A one-dimensional mixture of three Bose gases and one Fermi gas with contact repulsion

Spinless particles fill an infinite line, with ħ = 1, total density 1 and pair potentials λc δ(x − x′). We bound the ground-state energy per particle, E, at λ = 0.05, 0.2, 1 and 5.

Species | Density | Mass | c with A | c with B | c with C | c with D
A (boson) | 0.3 | 1 | 2 | 1 | 1 | 0
B (boson) | 0.1 | 1 | 1 | 8 | 2 | 4
C (boson) | 0.1 | 1 | 1 | 2 | 2 | 1
D (fermion) | 0.5 | 1 | 0 | 4 | 1 | –

Bounds on E and e(γ) are rounded outwards (lower ones down, upper ones up). Gaps come from the printed numbers.

A Lieb–Liniger gas of density n, inverse mass μ and coupling g has the energy density μn³e(γ)/2, with γ = g/(μn). Here e rises from γ at weak coupling to π²/3, and is enclosed from its integral equation, at the unrounded γ. The lowest state of any symmetry is bosonic, so this is a lower bound for any set of species that share μ and g. Split H into such pieces, where the μ's of those that hold a species add to at most its 1/mass, and the g's of those that hold a pair to at most its λc. The pieces' energies add to a lower bound. Like fermions never meet, so their coupling counts as ∞.

λ | Piece | n | μ | g | γ | e(γ) ≥ | Energy
0.05 | ABC | 0.5 | 0.54 | 0.05 | 0.185 | 0.15357 | 0.00518
0.05 | BCD | 0.7 | 0.011 | 0.05 | 6.49 | 1.9824 | 0.00374
0.05 | BD | 0.6 | 0.018 | 0.15 | 13.9 | 2.5264 | 0.00491
0.05 | A | 0.3 | 0.46 | 0.05 | 0.362 | 0.27820 | 0.00173
0.05 | B | 0.1 | 0.431 | 0.15 | 3.48 | 1.4707 | 0.00032
0.05 | D | 0.5 | 0.971 | ∞ | ∞ | 3.2898 | 0.19965
So E ≥ 0.2155.
0.2 | ABC | 0.5 | 0.62 | 0.2 | 0.645 | 0.4518 | 0.0175
0.2 | BCD | 0.7 | 0.044 | 0.2 | 6.49 | 1.982 | 0.0150
0.2 | BD | 0.6 | 0.072 | 0.6 | 13.9 | 2.526 | 0.0196
0.2 | A | 0.3 | 0.38 | 0.2 | 1.75 | 0.9616 | 0.0049
0.2 | B | 0.1 | 0.264 | 0.6 | 22.7 | 2.783 | 0.0004
0.2 | D | 0.5 | 0.884 | ∞ | ∞ | 3.289 | 0.1817
So E ≥ 0.239.
1 | ABC | 0.5 | 0.55 | 1 | 3.64 | 1.5063 | 0.05178
1 | BCD | 0.7 | 0.18 | 1 | 7.94 | 2.1402 | 0.06607
1 | BD | 0.6 | 0.27 | 3 | 18.5 | 2.6861 | 0.07833
1 | A | 0.3 | 0.45 | 1 | 7.41 | 2.0868 | 0.01268
1 | D | 0.5 | 0.55 | ∞ | ∞ | 3.2898 | 0.11309
So E ≥ 0.321. Unused coupling: BB 3.
5 | BCD | 0.7 | 0.48 | 5 | 14.9 | 2.567 | 0.2113
5 | AC | 0.4 | 0.518 | 5 | 24.1 | 2.808 | 0.0465
5 | BD | 0.6 | 0.518 | 15 | 48.3 | 3.033 | 0.1697
5 | A | 0.3 | 0.482 | 5 | 34.6 | 2.941 | 0.0191
5 | B | 0.1 | 0.002 | 20 | 100000 | 3.288 | 3×10⁻⁶
5 | D | 0.5 | 0.002 | ∞ | ∞ | 3.289 | 0.0004
So E ≥ 0.447. Unused coupling: AB 5, BC 5.

From above, a group of species shares one Lieb–Liniger wavefunction, with μ averaged over its particles and g over its pairs. Groups that overlap are independent, and add the mean field λc n n′ for each two of their species. Separate domains divide the line; n is then the density inside one, and its energy is weighted by its share.

λ | Group | Domain (share) | n | μ | g | γ | e(γ) ≤ | Energy
0.05 | A | 1 (1) | 0.3 | 1 | 0.1 | 0.333 | 0.2589 | 0.00350
0.05 | B | 1 (1) | 0.1 | 1 | 0.4 | 4.00 | 1.585 | 0.00079
0.05 | C | 1 (1) | 0.1 | 1 | 0.1 | 1.00 | 0.6393 | 0.00032
0.05 | D | 1 (1) | 0.5 | 1 | ∞ | ∞ | 3.290 | 0.20563
Mean field adds 0.01650, so E ≤ 0.2268.
0.2 | A | 1 (1) | 0.3 | 1 | 0.4 | 1.33 | 0.7925 | 0.0107
0.2 | BC | 1 (1) | 0.2 | 1 | 0.7 | 3.50 | 1.476 | 0.0059
0.2 | D | 1 (1) | 0.5 | 1 | ∞ | ∞ | 3.290 | 0.2056
Mean field adds 0.0620, so E ≤ 0.285.
1 | AC | 1 (0.86) | 20/43 | 1 | 1.625 | 3.49 | 1.474 | 0.0638
1 | D | 1 (0.86) | 25/43 | 1 | ∞ | ∞ | 3.290 | 0.2780
1 | B | 2 (0.14) | 5/7 | 1 | 8 | 11.2 | 2.390 | 0.0610
Mean field adds 0.0581, so E ≤ 0.461.
5 | A | 1 (0.74) | 15/37 | 1 | 10 | 24.7 | 2.819 | 0.0695
5 | D | 1 (0.74) | 25/37 | 1 | ∞ | ∞ | 3.290 | 0.3755
5 | B | 2 (0.14) | 5/7 | 1 | 40 | 56.0 | 3.068 | 0.0783
5 | C | 3 (0.12) | 5/6 | 1 | 10 | 12.0 | 2.435 | 0.0845
So E ≤ 0.608.

Method | λ = 0.05 | λ = 0.2 | λ = 1 | λ = 5
E ≥, pieces of one species (0.03 s per λ) | 0.2102 | 0.218 | 0.235 | 0.248
E ≥, pieces of up to two species (0.09 s) | 0.2145 | 0.234 | 0.302 | 0.410
E ≥, pieces of up to three species (0.1 s) | 0.2155 | 0.239 | 0.321 | 0.447
E ≥, pieces of up to four species (0.1 s) | 0.2155 | 0.239 | 0.321 | 0.447
E ≤, all independent | 0.2268 | 0.285 | 0.566 | 1.899
E ≤, one group | 1.6450 | 1.645 | 1.645 | 1.645
E ≤, all apart | 0.3923 | 0.584 | 0.977 | 1.407
E ≤, best grouping | 0.2268 | 0.285 | 0.461 | 0.608
best gap/upper bound | 5.0% | 16% | 30% | 26%